Thermal correlation of the spin-½ XY ferromagnet on the diamond lattice with two types of bond at T = 20

The infinite diamond lattice has sites A and B in each cell (x,y,z). With a bare letter meaning cell 0, the bonds of type 1 are the translates of A–B and A–B(−1,0,0); those of type 2 are the translates of A–B(0,−1,0) and A–B(0,0,−1). Each site has Pauli matrices X, Y, Z, and H is the sum of −XᵢXⱼ − YᵢYⱼ over bonds of type 1 and −2 XᵢXⱼ − 2 YᵢYⱼ over bonds of type 2. Bound ⟨X₁X₂⟩, where spin 1 is on A and spin 2 is on B(0,−1,0), in any equilibrium state at temperature T = 20 that has all of H's symmetries.

Bounds are rounded outwards (lower ones down, upper ones up), unless marked "about". Gaps come from the printed numbers.

In equilibrium no local operator a can lower the free energy, which gives the energy–entropy balance ⟨a†[H,a]⟩/T ≥ ⟨a†a⟩ ln(⟨a†a⟩/⟨aa†⟩). The right side is convex, and so at least its tangent (1 + t)⟨a†a⟩ − c⟨aa†⟩ whenever c ≥ eᵗ.

Number the nearby sites 3 = B, 4 = B(−1,0,0), 5 = B(0,0,−1), 6 = A(0,−1,0), 7 = A(1,−1,0), 8 = A(0,−1,1). Then [H, X₁] = 2iZ₁Y₃ + 2iZ₁Y₄ + 4iZ₁Y₂ + 4iZ₁Y₅ and [H, Z₁] = 2iY₁X₃ − 2iX₁Y₃ + 2iY₁X₄ − 2iX₁Y₄ + 4iY₁X₂ − 4iX₁Y₂ + 4iY₁X₅ − 4iX₁Y₅, and so on. Symmetry, with complex conjugation, reduces the averages needed below to m₁ = ⟨X₁X₂⟩, m₂ = ⟨Z₁Z₂⟩, m₃ = ⟨X₁X₃⟩, m₄ = ⟨X₂X₃⟩ and m₅ = ⟨X₂X₅⟩. Each inequality is scaled to whole numbers.

For a lower bound:
a = X₁X₂ + Y₁Y₂ − Z₁Z₂ has ⟨a†a⟩ = 3 + 4m₁ − 2m₂, ⟨aa†⟩ = 3 + 4m₁ − 2m₂ and ⟨a†[H,a]⟩ = 32m₁ + 32m₃ + 32m₄ + 32m₅, and with t = 0, c = 1 gives m₁ + m₃ + m₄ + m₅ ≥ 0.
a = X₂ + X₁ − iY₁Z₂ − iZ₁Y₂ has ⟨a†a⟩ = 4 + 4m₂, ⟨aa†⟩ = 4 + 8m₁ − 4m₂ and ⟨a†[H,a]⟩ = −16 + 32m₁ − 16m₂ + 32m₃, and with t = 1/8, c = 17/15 gives −23 + 320m₁ − 295m₂ + 48m₃ ≥ 0.
a = Z₂ − iX₁Y₂ + iY₁X₂ − Z₁ has ⟨a†a⟩ = 4 − 8m₁ − 4m₂, ⟨aa†⟩ = 4 + 8m₁ − 4m₂ and ⟨a†[H,a]⟩ = −32 + 96m₁ + 32m₂ + 32m₃ − 32m₄ − 32m₅, and with t = 1/4, c = 9/7 gives −51 + 878m₁ + 51m₂ + 56m₃ − 56m₄ − 56m₅ ≥ 0.
Added with weights 262, 1, 5, these make −278 + 4972m₁ − 40m₂ + 590m₃ − 18m₄ − 18m₅ ≥ 0. As no m exceeds 1 in size, m₁ ≥ −97/1243, about −0.078.

For an upper bound:
a = X₂ + X₁ + iY₁Z₂ + iZ₁Y₂ has ⟨a†a⟩ = 4 + 8m₁ − 4m₂, ⟨aa†⟩ = 4 + 4m₂ and ⟨a†[H,a]⟩ = 16 + 64m₁ − 16m₂ + 32m₃ + 32m₄ + 32m₅, and with t = 1, c = 11/4 gives 19 − 64m₁ + 91m₂ + 8m₃ + 8m₄ + 8m₅ ≥ 0.
a = Z₂ + iX₁Y₂ − iY₁X₂ − Z₁ has ⟨a†a⟩ = 4 + 8m₁ − 4m₂, ⟨aa†⟩ = 4 − 8m₁ − 4m₂ and ⟨a†[H,a]⟩ = 32 + 96m₁ − 32m₂ + 32m₃ + 32m₄ + 32m₅, and with t = 1, c = 11/4 gives 23 − 166m₁ − 23m₂ + 8m₃ + 8m₄ + 8m₅ ≥ 0.
The positive operator (1 − X₂X₃)(1 − X₁X₃) gives 1 + m₁ − m₃ − m₄ ≥ 0.
Added with weights 1, 4, 36, these make 147 − 692m₁ − m₂ + 4m₃ + 4m₄ + 40m₅ ≥ 0. As no m exceeds 1 in size, m₁ ≤ 49/173, about 0.283.

Imposing this for every a on k connected sites, at 12 equally spaced t up to ±0.55, with stationarity and positive density matrices on k + 1 sites, is a semidefinite program. Gaps are relative to a 14-site cluster's uncertified 0.099.
k | shapes of k sites | unknown averages | m₁ ≥ | m₁ ≤ | gap | time
1 | 1 | 4 | −0.502 | 1.000 | 1517% | 0.09 s
2 | 2 | 10 | 0.066 | 0.141 | 76% | 0.2 s
3 | 3 | 118 | 0.081 | 0.121 | 40% | 2 s

At k = 3, the range is [−0.708, 0.708] without the balance inequalities, [0.080, 0.200] with only the negative t, [0.069, 0.122] with only the positive t, and [0.080, 0.124] with four t up to ±0.45. Leaving out stationarity changes neither end by as much as 0.001. At other temperatures, with the t spaced to suit, it is [0.023, 0.026] at T = 80, [0.045, 0.055] at T = 40, [0.121, 0.302] at T = 10 and [0.125, 0.626] at T = 5.